Free energy of the two-species Widom–Rowlinson gas on the square lattice with two types of bond

The infinite square lattice has a site at each integer (x,y). Sites that differ by (1,0) share a bond of type 1, and those that differ by (0,1) share a bond of type 2. Each site is empty (0, with n = 0) or holds a particle a or b (n = 1). cᵢⱼ is 1 for two particles of different species and otherwise 0. The Boltzmann weight has a factor (1 − cᵢⱼ) for each bond of type 1, 3^cᵢⱼ for each bond of type 2 and (1/4)^nᵢ for each site. Bound κ = lim Z^(1/N), where Z sums these weights on a rectangle of N sites with free boundaries. The free energy per site is −kT ln κ.

Bounds are rounded outwards (lower ones down, upper ones up), and the gaps between them come from the printed numbers.

Let λₙ and μₙ be the growth factors of Z per row on an open strip and on a cylinder, with rows of n sites along y. Building Z column by column instead uses a matrix S that is symmetric, because the weights are mirror symmetric. Rayleigh's principle for S, with half of a strip as trial vector, gives κ^(n−m) ≥ λₙ/λₘ for odd m < n, and tr Sⁿ gives κⁿ ≤ μₙ for even n (Calkin–Wilf).

Each growth factor is the top eigenvalue of a transfer matrix T. Rows equivalent under spatial symmetry or exchanging a with b form one class. Entry (i, j) sums the weights of all rows of class j that can follow one of class i. Rows that are forbidden, or that nothing can follow, are left out.

Strip of 1, on 0, a: 4T = [4 2; 4 1], so λ₁ = (5 + √41)/8 ≈ 1.4254.
Strip of 2, on 00, 0a, aa, ab: 16T = [16 16 2 6; 16 12 1 3; 16 8 1 0; 16 8 0 3] maps (45, 37, 30, 32) to (1564, 1290, 1046, 1112), so 1112/32 ≤ 16λ₂ ≤ 1046/30. Numerically, λ₂ ≈ 2.1748.
Cylinder of 2, joined both ways round, on 00, 0a, aa, ab: 16T = [16 16 2 18; 16 12 1 9; 16 8 1 0; 16 8 0 9] maps (22, 17, 12, 15) to (918, 703, 500, 623), so 703/17 ≤ 16μ₂ ≤ 918/22. Numerically, μ₂ ≈ 2.5985.
Strip of 3, on 000, 00a, 0a0, 0aa, 0ab, a0a, a0b, aaa, aab, aba: 64T = [64 64 32 16 48 8 8 2 12 18; 64 48 32 12 36 4 4 1 6 9; 64 64 16 8 24 8 8 1 6 9; 64 48 16 8 12 4 4 1 3 0; 64 48 16 4 24 4 4 0 3 9; 64 32 32 8 24 4 0 1 0 9; 64 32 32 8 24 0 4 0 6 0; 64 32 16 8 0 4 0 1 0 0; 64 32 16 4 12 0 4 0 3 0; 64 32 16 0 24 4 0 0 0 9] maps (44, 36, 35, 28, 30, 30, 29, 23, 24, 26) to (9402, 7717, 7497, 6019, 6478, 6409, 6292, 4895, 5188, 5602), so 4895/23 ≤ 64λ₃ ≤ 6292/29. Numerically, λ₃ ≈ 3.3504.
Cylinder of 3, on 000, 00a, 0aa, 0ab, aaa, aab: 64T = [64 96 24 72 2 54; 64 80 16 48 1 27; 64 64 12 24 1 9; 64 64 8 36 0 18; 64 48 12 0 1 0; 64 48 4 24 0 9] maps (47, 37, 29, 31, 22, 25) to (10882, 8617, 6715, 7174, 5154, 5869), so 7174/31 ≤ 64μ₃ ≤ 5869/25. Numerically, μ₃ ≈ 3.6289.

Each eigenvalue lies between a Rayleigh quotient and the largest ratio (Tv)ᵢ/vᵢ of a positive vector (Collatz–Wielandt), and what follows uses those enclosures unrounded, or the exact values. The table takes the best m, and gives the least gap so far in ln κ over the estimated entropy, Δ ≈ 0.785 per site.
n | m | κ ≥ | κ ≤ | gap/Δ | time
2 | 1 | 1.5257 | 1.6120 | 7.0% | <0.01 s
3 | 1 | 1.5331 | – | 6.4% | <0.01 s
4 | 3 | 1.5427 | 1.5457 | 0.25% | <0.01 s
5 | 3 | 1.5429 | – | 0.23% | <0.01 s
6 | 5 | 1.54314 | 1.54332 | 0.015% | <0.01 s
7 | 5 | 1.54314 | – | 0.015% | <0.01 s
8 | 7 | 1.543154 | 1.543169 | 0.0012% | 0.06 s
9 | 7 | 1.543154 | – | 0.0012% | 0.05 s
10 | 9 | 1.5431543 | 1.5431558 | 0.00012% | 0.7 s
11 | 9 | 1.5431543 | – | 0.00012% | 0.5 s
12 | 11 | 1.54315439 | 1.54315455 | 1.3×10⁻⁵% | 8 s

Parity matters here: μ₃^(1/3) = 1.5367 is below κ. Strips and cylinders with rows along x give 1.543153 ≤ κ ≤ 1.543169 up to n = 8.

Altogether 0.433828626 ≤ ln κ ≤ 0.433828731. With all weights raised to the powers 1 ∓ 0.001, μ₁₂ gives κ ≤ 1.54369611 and κ ≤ 1.54261346. As ln κ is convex in that power, chords to κ ≥ 1.54315439 bound its slope, the mean log weight per site: −0.35099 ≤ ⟨ln w⟩ ≤ −0.35059. So the entropy has 0.78441 ≤ ln κ − ⟨ln w⟩ ≤ 0.78482.